# Selected configuration interaction with a rigorous bound on everything left out: 6 electrons in 5 orbitals of borinic acid with its B–O–H5 angle at 80°

Borinic acid (BH₃O, SMILES BO), with its B–O–H5 angle set to 80°. Bond lengths in Å: B–O 1.33; O–H5 0.96. We keep 6 electrons in 5 localized RHF/6-31G orbitals, and freeze the other 10. Filled in the mean field: 1 = σ(O–H5), 2 = sp(O), 3 = π(B–O). Empty: 4 = π*(B–O), 5 = σ*(O–H5). The exchange integrals (pq|pq) listed below are rounded up, to keep the repulsion positive.

H = Σ h_pq E_pq + ½ Σ (pq|rs) (E_pq E_rs − δ_qr E_ps), where E_pq = a†_p↑ a_q↑ + a†_p↓ a_q↓. It is defined by these rounded integrals, in units of 5 millihartree, with h_pq = h_qp and (pq|rs) = (qp|rs) = (rs|pq). Any others are zero.
h11 = −864, h22 = −805, h33 = −731, h44 = −403, h55 = −546, h12 = −64, h15 = −119, h25 = −15, h34 = 127
(11|11) = 169, (11|22) = 117, (11|33) = 124, (11|44) = 77, (11|55) = 141, (22|22) = 176, (22|33) = 132, (22|44) = 72, (22|55) = 105, (33|33) = 136, (33|44) = 81, (33|55) = 104, (44|44) = 94, (44|55) = 68, (55|55) = 138
(12|12) = 7, (13|13) = 13, (14|14) = 2, (15|15) = 33, (23|23) = 16, (24|24) = 5, (25|25) = 8, (34|34) = 17, (35|35) = 4, (45|45) = 2
(11|12) = 5, (11|15) = 16, (11|25) = 10, (11|34) = −23, (22|12) = 8, (22|15) = 30, (22|25) = −1, (22|34) = −32, (33|12) = 6, (33|15) = 27, (33|25) = 1, (33|34) = −27, (44|12) = −2, (44|15) = 9, (44|25) = −1, (44|34) = 4, (55|12) = 3, (55|15) = −3, (55|25) = 9, (55|34) = −18
(12|15) = 5, (12|25) = 5, (12|34) = −4, (13|14) = −4, (13|23) = 8, (13|24) = −4, (13|35) = 5, (13|45) = −3, (14|23) = −3, (14|24) = 1, (14|35) = −2, (14|45) = 1, (15|25) = −1, (15|34) = −11, (23|24) = −7, (23|35) = 3, (23|45) = −2, (24|35) = −2, (24|45) = 1, (25|34) = −1, (35|45) = −2

Proved bounds are rounded outwards, and the gaps between them come from the printed numbers. Means, estimates and other approximate numbers below are rounded one at a time, so a list of them can miss its exact total in the last digit, and one that shows as zero may just be small.

Let E be the lowest energy of 6 electrons with total spin 0. Diagonalizing H among a few configurations gives an upper bound, and second-order perturbation theory estimates what the others add. The aim is to turn that estimate into a lower bound, without using any matrix element between two of the others. Write n1 = E_11, T12 = E_12 + E_21 and so on.

## A cheap bound that depends only on the occupations

Let δn = n − (2, 2, 2, 0, 0), and let X_pq be δn_p for p = q and T_pq for p < q. Let W = ½ Σ (pq|rs) X_pq X_rs, summed over p ≤ q and r ≤ s. Then H − W is a one-electron operator, which is h plus the mean field's Hartree potential, less its Hartree energy and the self-interaction ½ Σ (pr|rq) E_pq:
H − W = −2968 − 156 δn1 − 61 δn2 − 40 δn3 − 3 δn4 + 61.5 δn5 − 36.5 T12 + 15 T15 − 3.5 T25 − 19 T34
Completing the square on each T in W leaves a screened repulsion between the δn alone. Rounded, with its diagonal lowered until an exact Cholesky factorization shows that W − W′ is a sum of squares, it is
W′ = 57 δn1² + 55 δn2² + 44 δn3² + 42.5 δn4² + 48.5 δn5² + 78 δn1 δn2 + 84 δn1 δn3 + 77 δn1 δn4 + 100 δn1 δn5 + 78 δn2 δn3 + 76 δn2 δn4 + 80 δn2 δn5 + 82 δn3 δn4 + 79 δn3 δn5 + 76 δn4 δn5
Squaring a_p ± a_q and its adjoint shows that ±T_pq is at most n_p + n_q, at most 4 − n_p − n_q, and so at most 2. Bound each T in H − W by the first of these if the mean field puts fewer than two electrons in p and q, by the second if it puts more, and otherwise by 2. Then H ≥ M, where
M = −3043 − 119.5 δn1 − 24.5 δn2 − 40 δn3 − 3 δn4 + 61.5 δn5 + W′

From here on, write the occupations in a row, and measure energies from that of the mean-field determinant 22200, which is −2899. M is −144 there, so it is a poor bound by itself. But it is positive for most occupations, and only nine of the 45 ways to occupy the orbitals with this spin have M ≤ 0:
22200: −144, 22110: −102.5, 22101: −29, 22020: −52, 21210: −101, 21201: −34.5, 21120: −54.5, 20220: −15, 12210: −5

## Completing the square on the coupling

Let P project on some chosen occupations, with all their spin couplings, and Q on the rest. Take an energy L below the M of all the rest, and let D = Q (M − L) Q and C = Q H P. Then
H − L = (D + C)† D⁻¹ (D + C) + Q (H − M) Q + [P (H − L) P − C† D⁻¹ C].
The first two terms are nonnegative, so E ≥ L whenever the small matrix in brackets is. That matrix is second-order perturbation theory, with M in its denominators in place of the true energies. In each round below, the matrix in brackets was checked to be positive in exact arithmetic, and the upper bound, which is the lowest eigenvalue of PHP rounded up, was checked too. We stop if the two bounds differ by less than 1 millihartree plus 12% of the upper bound's size. Start with P as the occupations just listed.

## Round 1

P has nine states. The upper bound is −1.37, and the highest L that works is −11.14. The lowest eigenvector x of the matrix in brackets has its main weights of about 0.99 on 22200.
For the main occupations outside P, the table shows the length v of the part of Hx that has them, the mean energy H̄ of that part, and how much it lowers the energy of x in perturbation theory and in the bound. The table has up to ten of them, those for which its last column is largest.

| occupations | v | H̄ | M | v²/(H̄ − L) | v²/(M − L) |
| --- | --- | --- | --- | --- | --- |
| 22002 | 3.64 | 308.0 | 113 | 0.04 | 0.11 |
| 21111 | 3.83 | 269.6 | 6 | 0.05 | 0.86 |
| 20202 | 7.99 | 436.0 | 122 | 0.14 | 0.48 |
| 12111 | 20.27 | 371.3 | 88 | 1.07 | 4.14 |
| 12021 | 1.91 | 510.0 | 142.5 | 0.01 | 0.02 |
| 11202 | 1.56 | 416.0 | 147 | 0.01 | 0.02 |
| 02220 | 1.32 | 491.0 | 179 | 0.00 | 0.01 |
| 02202 | 32.82 | 493.0 | 240 | 2.14 | 4.29 |
| 02112 | 2.08 | 604.0 | 289.5 | 0.01 | 0.01 |
| 02022 | 2.39 | 749.0 | 348 | 0.01 | 0.02 |

Summed over everything outside P, with unrounded values, the energy of x is lowered by about 3.48 in perturbation theory and by 9.97 in the bound.
In the table, the difference is largest for 21111, 12111 and 02202, so move those into P.

## Round 2

P has 14 states. The upper bound is −4.47, and the highest L that works is −6.12. The lowest eigenvector x of the matrix in brackets has its main weights of about 0.98 on 22200.

| occupations | v | H̄ | M | v²/(H̄ − L) | v²/(M − L) |
| --- | --- | --- | --- | --- | --- |
| 22002 | 2.88 | 308.0 | 113 | 0.03 | 0.07 |
| 21021 | 1.25 | 443.0 | 55.5 | 0.00 | 0.03 |
| 20202 | 8.07 | 436.0 | 122 | 0.15 | 0.51 |
| 12201 | 6.32 | 267.0 | 42.5 | 0.15 | 0.82 |
| 12021 | 6.14 | 510.0 | 142.5 | 0.07 | 0.25 |
| 11202 | 8.27 | 416.0 | 147 | 0.16 | 0.45 |
| 11112 | 1.74 | 536.0 | 191.5 | 0.01 | 0.02 |
| 10221 | 1.13 | 640.0 | 165.5 | 0.00 | 0.01 |
| 02112 | 3.69 | 604.0 | 289.5 | 0.02 | 0.05 |
| 02022 | 4.92 | 749.0 | 348 | 0.03 | 0.07 |

Summed over everything outside P, with unrounded values, the energy of x is lowered by about 0.62 in perturbation theory and by 2.27 in the bound.
In the table, the difference is largest for 20202, 12201, 12021 and 11202, so move those into P.

## Round 3

P has 18 states. The upper bound is −4.83, and the highest L that works is −5.00. The lowest eigenvector x of the matrix in brackets has its main weights of about 0.98 on 22200.

Summed over everything outside P, with unrounded values, the energy of x is lowered by about 0.07 in perturbation theory and by 0.17 in the bound.
The two bounds are now close, so stop here.

## Result

So −2904.00 ≤ E ≤ −2903.83 is proved for this Hamiltonian. The window is 0.17 wide (about 0.85 millihartree), against the 4.83 by which the upper bound lies below the mean-field determinant. Diagonalizing in floating point gives E ≈ −2903.89, which isn't part of the proof.

# The same method for 6 electrons in 5 orbitals of borinic acid with its B–O–H5 angle at 120°

Borinic acid (BH₃O, SMILES BO), with its B–O–H5 angle set to 120°. Bond lengths in Å: O–H5 0.96. We keep 6 electrons in 5 localized RHF/6-31G orbitals, and freeze the other 10. Filled in the mean field: 1 = σ(O–H5), 2 = sp(O), 3 = p(O). Empty: 4 = p(B), 5 = σ*(O–H5). The exchange integrals (pq|pq) listed below are rounded up, to keep the repulsion positive.

H = Σ h_pq E_pq + ½ Σ (pq|rs) (E_pq E_rs − δ_qr E_ps), where E_pq = a†_p↑ a_q↑ + a†_p↓ a_q↓. It is defined by these rounded integrals, in millihartree, with h_pq = h_qp and (pq|rs) = (qp|rs) = (rs|pq). Any others are zero.
h11 = −4156, h22 = −3952, h33 = −3653, h44 = −1900, h55 = −2763, h12 = −241, h15 = −689, h25 = −56, h34 = 639
(11|11) = 834, (11|22) = 611, (11|33) = 608, (11|44) = 338, (11|55) = 714, (22|22) = 861, (22|33) = 659, (22|44) = 360, (22|55) = 539, (33|33) = 685, (33|44) = 398, (33|55) = 524, (44|44) = 470, (44|55) = 303, (55|55) = 689
(12|12) = 43, (13|13) = 50, (14|14) = 11, (15|15) = 185, (23|23) = 61, (24|24) = 14, (25|25) = 33, (34|34) = 77, (35|35) = 21, (45|45) = 6
(11|12) = 27, (11|15) = 92, (11|25) = 39, (11|34) = −130, (22|12) = 43, (22|15) = 172, (22|25) = 5, (22|34) = −146, (33|12) = 17, (33|15) = 154, (33|25) = 1, (33|34) = −134, (44|12) = −6, (44|15) = 60, (44|25) = −9, (44|34) = 23, (55|12) = 14, (55|15) = 16, (55|25) = 35, (55|34) = −106
(12|15) = 18, (12|25) = 29, (12|34) = −15, (13|14) = −21, (13|23) = 25, (13|24) = −13, (13|35) = 26, (13|45) = −13, (14|23) = −13, (14|24) = 7, (14|35) = −12, (14|45) = 6, (15|25) = −7, (15|34) = −53, (23|24) = −26, (23|35) = 11, (23|45) = −7, (24|35) = −6, (24|45) = 4, (25|34) = −8, (35|45) = −10

Let E be the lowest energy of 6 electrons with total spin 0.

## A cheap bound that depends only on the occupations

Let δn = n − (2, 2, 2, 0, 0), and let X_pq be δn_p for p = q and T_pq for p < q. Let W = ½ Σ (pq|rs) X_pq X_rs, summed over p ≤ q and r ≤ s. Then H − W is a one-electron operator, which is h plus the mean field's Hartree potential, less its Hartree energy and the self-interaction ½ Σ (pr|rq) E_pq:
H − W = −14279 − 611.5 δn1 − 196 δn2 − 196 δn3 + 3 δn4 + 324 δn5 − 114.5 T12 + 62.5 T15 − 2.5 T25 − 97 T34
Completing the square on each T in W leaves a screened repulsion between the δn alone. Rounded, with its diagonal lowered until an exact Cholesky factorization shows that W − W′ is a sum of squares, it is
W′ = 279.5 δn1² + 266.5 δn2² + 210.5 δn3² + 210.5 δn4² + 239 δn5² + 389 δn1 δn2 + 379 δn1 δn3 + 368 δn1 δn4 + 488 δn1 δn5 + 380 δn2 δn3 + 372 δn2 δn4 + 389 δn2 δn5 + 404 δn3 δn4 + 360 δn3 δn5 + 356 δn4 δn5
Squaring a_p ± a_q and its adjoint shows that ±T_pq is at most n_p + n_q, at most 4 − n_p − n_q, and so at most 2. Bound each T in H − W by the first of these if the mean field puts fewer than two electrons in p and q, by the second if it puts more, and otherwise by 2. Then H ≥ M, where
M = −14603 − 497 δn1 − 81.5 δn2 − 196 δn3 + 3 δn4 + 324 δn5 + W′

From here on, write the occupations in a row, and measure energies from that of the mean-field determinant 22200, which is −13938. M is −665 there, so it is a poor bound by itself. But it is positive for most occupations, and only nine of the 45 ways to occupy the orbitals with this spin have M ≤ 0:
22200: −665, 22110: −449, 22101: −55.5, 22020: −199, 21210: −475.5, 21201: −143, 21120: −234.5, 20220: −76, 12210: −43

## Completing the square on the coupling

In each round below, the matrix in brackets was checked to be positive in exact arithmetic, and the upper bound, which is the lowest eigenvalue of PHP rounded up, was checked too. Start with P as the occupations just listed.

## Round 1

P has nine states. The upper bound is −5.4, and the highest L that works is −59.9. The lowest eigenvector x of the matrix in brackets has its main weights of about 0.99 on 22200.

| occupations | v | H̄ | M | v²/(H̄ − L) | v²/(M − L) |
| --- | --- | --- | --- | --- | --- |
| 22002 | 19.5 | 1514 | 733 | 0.2 | 0.5 |
| 21111 | 16.5 | 1250 | 77 | 0.2 | 2.0 |
| 20202 | 32.0 | 1874 | 612 | 0.5 | 1.5 |
| 12201 | 10.6 | 1185 | 186.5 | 0.1 | 0.5 |
| 12111 | 101.1 | 1697 | 409.5 | 5.8 | 21.8 |
| 11220 | 9.1 | 1765 | 216.5 | 0.0 | 0.3 |
| 02220 | 10.2 | 2308 | 823 | 0.0 | 0.1 |
| 02202 | 184.4 | 2095 | 1099 | 15.8 | 29.3 |
| 02112 | 16.1 | 2660 | 1329 | 0.1 | 0.2 |
| 02022 | 11.8 | 3430 | 1593 | 0.0 | 0.1 |

Summed over everything outside P, with unrounded values, the energy of x is lowered by about 22.9 in perturbation theory and by 56.4 in the bound.
In the table, the difference is largest for 12111 and 02202, so move those into P.

## Round 2

P has twelve states. The upper bound is −26.0, and the highest L that works is −31.7. The lowest eigenvector x of the matrix in brackets has its main weights of about 0.98 on 22200.

| occupations | v | H̄ | M | v²/(H̄ − L) | v²/(M − L) |
| --- | --- | --- | --- | --- | --- |
| 22002 | 16.6 | 1514 | 733 | 0.2 | 0.4 |
| 21111 | 9.3 | 1173 | 77 | 0.1 | 0.8 |
| 20202 | 29.6 | 1874 | 612 | 0.5 | 1.4 |
| 12201 | 10.9 | 1185 | 186.5 | 0.1 | 0.5 |
| 12021 | 28.3 | 2446 | 666.5 | 0.3 | 1.1 |
| 11220 | 8.6 | 1765 | 216.5 | 0.0 | 0.3 |
| 11202 | 32.9 | 1791 | 698.5 | 0.6 | 1.5 |
| 02220 | 8.9 | 2308 | 823 | 0.0 | 0.1 |
| 02112 | 11.8 | 2660 | 1329 | 0.1 | 0.1 |
| 02022 | 25.8 | 3430 | 1593 | 0.2 | 0.4 |

Summed over everything outside P, with unrounded values, the energy of x is lowered by about 2.1 in perturbation theory and by 6.6 in the bound.
In the table, the difference is largest for 22002, 21111, 20202, 12201, 12021, 11220, 11202 and 02022, so move those into P.

## Round 3

P has 21 states. The upper bound is −27.6, and the highest L that works is −27.9. The lowest eigenvector x of the matrix in brackets has its main weights of about 0.98 on 22200.

Summed over everything outside P, with unrounded values, the energy of x is lowered by about 0.1 in perturbation theory and by 0.2 in the bound.
The two bounds are now close, so stop here.

## Result

So −13965.9 ≤ E ≤ −13965.6 is proved for this Hamiltonian. The window is 0.3 millihartree wide, against the 27.6 by which the upper bound lies below the mean-field determinant. Diagonalizing in floating point gives E ≈ −13965.7, which isn't part of the proof.

# The same method for 6 electrons in 5 orbitals of borinic acid with its B–O–H5 angle at 180°

Borinic acid (BH₃O, SMILES BO), with its B–O–H5 angle set to 180°. It lies in the xy plane. Bond lengths in Å: O–H5 0.96. We keep 6 electrons in 5 localized RHF/6-31G orbitals, and freeze the other 10. Filled in the mean field: 1 = σ(O–H5), 2 = p(O), 3 = pz(O). Empty: 4 = pz(B), 5 = σ*(O–H5). The exchange integrals (pq|pq) listed below are rounded up, to keep the repulsion positive.

H = Σ h_pq E_pq + ½ Σ (pq|rs) (E_pq E_rs − δ_qr E_ps), where E_pq = a†_p↑ a_q↑ + a†_p↓ a_q↓. It is defined by these rounded integrals, in units of 5 millihartree, with h_pq = h_qp and (pq|rs) = (qp|rs) = (rs|pq). Any others are zero.
h11 = −850, h22 = −754, h33 = −729, h44 = −378, h55 = −552, h12 = 1, h15 = −139, h34 = 126
(11|11) = 167, (11|22) = 130, (11|33) = 123, (11|44) = 65, (11|55) = 143, (22|22) = 151, (22|33) = 129, (22|44) = 74, (22|55) = 109, (33|33) = 137, (33|44) = 79, (33|55) = 103, (44|44) = 94, (44|55) = 57, (55|55) = 141
(12|12) = 13, (13|13) = 12, (14|14) = 3, (15|15) = 36, (23|23) = 7, (24|24) = 2, (25|25) = 5, (34|34) = 15, (35|35) = 5, (45|45) = 2
(11|15) = 22, (11|34) = −28, (22|15) = 34, (22|34) = −26, (33|15) = 31, (33|34) = −26, (44|15) = 13, (44|34) = 5, (55|15) = 3, (55|34) = −23
(12|25) = 7, (13|14) = −5, (13|35) = 6, (13|45) = −3, (14|35) = −3, (14|45) = 2, (15|34) = −10, (23|24) = −2, (35|45) = −2

Let E be the lowest energy of 6 electrons with total spin 0.

## A cheap bound that depends only on the occupations

Let δn = n − (2, 2, 2, 0, 0), and let X_pq be δn_p for p = q and T_pq for p < q. Let W = ½ Σ (pq|rs) X_pq X_rs, summed over p ≤ q and r ≤ s. Then H − W is a one-electron operator, which is h plus the mean field's Hartree potential, less its Hartree energy and the self-interaction ½ Σ (pr|rq) E_pq:
H − W = −2813 − 125.5 δn1 − 23 δn2 − 39 δn3 + 63.5 δn5 + T12 + 15 T15 − 19 T34
Completing the square on each T in W leaves a screened repulsion between the δn alone. Rounded, with its diagonal lowered until an exact Cholesky factorization shows that W − W′ is a sum of squares, it is
W′ = 56 δn1² + 47 δn2² + 42 δn3² + 40.5 δn4² + 49.5 δn5² + 80 δn1 δn2 + 73 δn1 δn3 + 72 δn1 δn4 + 101 δn1 δn5 + 76 δn2 δn3 + 73 δn2 δn4 + 76 δn2 δn5 + 80 δn3 δn4 + 69 δn3 δn5 + 72 δn4 δn5
Squaring a_p ± a_q and its adjoint shows that ±T_pq is at most n_p + n_q, at most 4 − n_p − n_q, and so at most 2. Bound each T in H − W by the first of these if the mean field puts fewer than two electrons in p and q, by the second if it puts more, and otherwise by 2. Then H ≥ M, where
M = −2881 − 124.5 δn1 − 22 δn2 − 39 δn3 + 63.5 δn5 + W′

From here on, write the occupations in a row, and measure energies from that of the mean-field determinant 22200, which is −2747. M is −134 there, so it is a poor bound by itself. But it is positive for most occupations, and only eight of the 45 ways to occupy the orbitals with this spin have M ≤ 0:
22200: −134, 22110: −92.5, 22101: −9, 22020: −46, 21210: −97.5, 21201: −28, 21120: −52, 20220: −32

## Completing the square on the coupling

In each round below, the matrix in brackets was checked to be positive in exact arithmetic, and the upper bound, which is the lowest eigenvalue of PHP rounded up, was checked too. Start with P as the occupations just listed.

## Round 1

P has eight states. The upper bound is −1.15, and the highest L that works is −9.26. The lowest eigenvector x of the matrix in brackets has its main weights of about 0.99 on 22200.

| occupations | v | H̄ | M | v²/(H̄ − L) | v²/(M − L) |
| --- | --- | --- | --- | --- | --- |
| 22002 | 4.61 | 314.0 | 161 | 0.07 | 0.12 |
| 20202 | 4.96 | 300.0 | 119 | 0.08 | 0.19 |
| 20112 | 0.39 | 412.0 | 172.5 | 0.00 | 0.00 |
| 12201 | 1.39 | 243.0 | 58.5 | 0.01 | 0.03 |
| 12111 | 18.57 | 343.0 | 104 | 0.98 | 3.04 |
| 12021 | 1.66 | 496.0 | 154.5 | 0.01 | 0.02 |
| 02220 | 2.67 | 487.0 | 213 | 0.01 | 0.03 |
| 02202 | 35.80 | 436.0 | 260 | 2.88 | 4.76 |
| 02112 | 2.94 | 550.0 | 309.5 | 0.02 | 0.03 |
| 02022 | 2.43 | 707.0 | 364 | 0.01 | 0.02 |

Summed over everything outside P, with unrounded values, the energy of x is lowered by about 4.05 in perturbation theory and by 8.24 in the bound.
In the table, the difference is largest for 12111 and 02202, so move those into P.

## Round 2

P has eleven states. The upper bound is −4.88, and the highest L that works is −5.36. The lowest eigenvector x of the matrix in brackets has its main weights of about 0.98 on 22200.

Summed over everything outside P, with unrounded values, the energy of x is lowered by about 0.21 in perturbation theory and by 0.50 in the bound.
The two bounds are now close, so stop here.

## Result

So −2752.36 ≤ E ≤ −2751.88 is proved for this Hamiltonian. The window is 0.48 wide (about 2.4 millihartree), against the 4.88 by which the upper bound lies below the mean-field determinant. Diagonalizing in floating point gives E ≈ −2752.06, which isn't part of the proof.